One qubit and three modes with rotating-wave, longitudinal and transverse coupling

With Pauli matrices X, Y, Z and untruncated oscillators a, b and c, in units of a's quantum,
H = 0.5Z + a†a + 0.5b†b + 0.5c†c + [(0.4X − 0.4iY)a† + h.c.] + Z(b + b†) + 0.8X(c + c†).
Bound the ground energy E from below, by sums of squares and by constraints on the ground state's moments.

Bounds are rounded outwards (lower ones down, upper ones up). Gaps and percentages come from the printed numbers, unless stated otherwise.

H is real and commutes with Z(−1)^(a†a + c†c). A Ritz state with up to 19 quanta gives E ≤ −2.59191124, which is S ≈ 2.09 below the uncoupled level at −0.500. Dropping the squares A†A with A = 0.4X − 0.4iY + a, 0.5A†A with A = 2Z + b and 0.5A†A with A = 1.6X + c leaves −3.6 + 0.18Z, so E ≥ −3.7800, a gap of 0.57 S.

Any other squares A†A may be dropped too, if what remains acts on the qubit alone. Letting A combine a, a†, b, b†, c, c† and qubit operators of the same symmetry gives −3.6162, closing 14% of that gap. Further terms in A, the best pair first, with the runners-up in brackets:
iYb and iYb†: −2.6561, 95% closed (in their place, the pair with iYc would reach about −2.6623 and that with Xb −3.5050).
Xb and Xb†: −2.5988, 99% closed (in their place, the pair with Zc would reach about −2.6434 and that with Xc −2.6512).
Zc and Zc†: −2.5937, 99.8% closed (in their place, the pair with Za would reach about −2.5942 and that with Xa −2.5988).

Pruned and rounded, such a certificate is H = R + Σ Qᵢⱼvᵢ†vⱼ, with Q positive semidefinite and given by its lower triangle:
v = (X, iY, a, c, c†, Xb, Xb†, iYb, iYb†),
Q = [2.181; −0.16, 0.165; 0.4, −0.4, 1; 0.427, 0.001, 0, 0.41; 0.373, 0.001, 0, 0, 0.09; −0.378, −0.01, 0, −0.073, −0.074, 0.101; 0.377, 0.008, 0, 0.074, 0.073, −0.093, 0.088; −0.601, 0.009, 0, −0.065, −0.124, 0.09, −0.095, 0.211; −0.397, −0.008, 0, −0.124, −0.065, 0.095, −0.09, 0.093, 0.1].
Expanding reproduces H's terms with oscillators, for example:
Xa: 0.4
iYa: 0.4
Zb: 0.601 + 0.397 + 0.01 − 0.008 = 1
Xc: 0.427 + 0.373 = 0.8
a†a: 1
b†b: 0.101 + 0.088 + 0.211 + 0.1 = 0.5
c†c: 0.41 + 0.09 = 0.5
b: −0.378 + 0.377 + 0.009 − 0.008 = 0
iYc: −0.001 + 0.001 = 0
b²: −0.093 + 0.093 = 0
What remains is R = −2.624, so E ≥ −2.624. This short version closes 97% of the first gap.

Allowing every A that is linear in the oscillators is the same as minimizing ⟨H⟩ over moments of degree 2 with all ⟨A†A⟩ ≥ 0, and gives −2.59289. An eigenstate also has ⟨[H, O]⟩ = 0, which that optimum violates. Of the most violated cases, these four gain most, with shares from unrounded bounds:
[H, Zb] = −1 − 0.5Zb − 0.8(Xab − Xa†b) − 0.8i(Yab + Ya†b) − 1.6i(Ybc + Yc†b) has the mean −0.015. Imposed alone, it closes 15% of what is left.
[H, Xc] = −0.8 − 0.5Xc + iYc + 0.8(Zac − Za†c) + 2i(Ybc + Yb†c) has the mean 0.030. Imposed alone, it closes 14% of what is left.
[H, iYc] = −0.8Z + Xc − 0.5iYc − 0.8(Zac + Za†c) + 2(Xbc + Xb†c) − 1.6(Zc² + Zc†c) has the mean −0.018. Imposed alone, it closes 2.0% of what is left.
[H, Xa] = −0.4 − 0.4Z − Xa + iYa + 0.8(Za² − Za†a) + 2i(Yab + Yb†a) has the mean 0.0087. Imposed alone, it closes under 1% of what is left.
A ground state has ⟨O†[H, O]⟩ ≥ 0 as well, since O cannot lower its energy. The cases that limit the fourth moments are
O = a²: ⟨0.8Xa†²a − 0.8iYa†²a + 2a†²a²⟩ ≤ 0.
O = ab: ⟨Za†b†a + 0.4Xa†b†b − 0.4iYa†b†b + 1.5a†b†ab⟩ ≤ 0.
O = ac: ⟨0.8Xa†c†a + 0.4Xa†c†c − 0.4iYa†c†c + 1.5a†c†ac⟩ ≤ 0.
O = b²: ⟨2Zb†²b + b†²b²⟩ ≤ 0.
O = bc: ⟨0.8Xb†c†b + Zb†c†c + b†c†bc⟩ ≤ 0.
O = c²: ⟨1.6Xc†²c + c†²c²⟩ ≤ 0.

In the table O runs over the products whose commutator fits the degree, and ⟨Oᵢ†[H, Oⱼ]⟩ is a positive matrix.
constraints | moments | lower bound | gap/S | time
degree 2: squares | 31 | −2.59289 | 4.7e-4 | 10 ms
and [H, O] | 31 | −2.59218 | 1.3e-4 | 10 ms
and O†[H, O] | 31 | −2.59218 | 1.3e-4 | 30 ms
degree 4: squares alone | 219 | −2.59289 | 4.7e-4 | 0.1 s
and O†[H, O] for O = a², ab, ac, b², bc, c² | 219 | −2.592001 | 4.3e-5 | 70 ms
and [H, O] | 219 | −2.591935 | 1.1e-5 | 0.1 s
and O†[H, O] | 219 | −2.59191140 | 7.7e-8 | 0.2 s
Squares of degree 4 alone gain nothing, as their quartic terms cannot cancel. The solver's residuals are bounded with the ground state's ‖aᵏψ‖ ≤ 0.8ᵏ, ‖bᵏψ‖ ≤ 2ᵏ and ‖cᵏψ‖ ≤ 1.6ᵏ, which follow from taking those powers for O. Maximizing ⟨H⟩ under the last row's constraints gives E ≤ −2.539 with no trial state.

With ⟨H⟩ held below the Ritz bound, the sixth row encloses these moments of the equal mixture of ground states:
moment | first row's optimum (uncertified) | proved
⟨Z⟩ | −0.966 | [−0.9695, −0.9692]
⟨Xa⟩ | −0.019 | [−0.0173, −0.0171]
⟨iYa⟩ | −0.001 | [−0.0007, −0.0005]
⟨Zb⟩ | −1.884 | [−1.8890, −1.8886]
⟨Xc⟩ | −0.154 | [−0.1498, −0.1495]
⟨a²⟩ | 0.007 | [0.0066, 0.0067]
⟨a†a⟩ | 0.006 | [0.0053, 0.0055]
⟨b†b⟩ | 3.752 | [3.761, 3.763]
⟨c†c⟩ | 0.078 | [0.0748, 0.0752]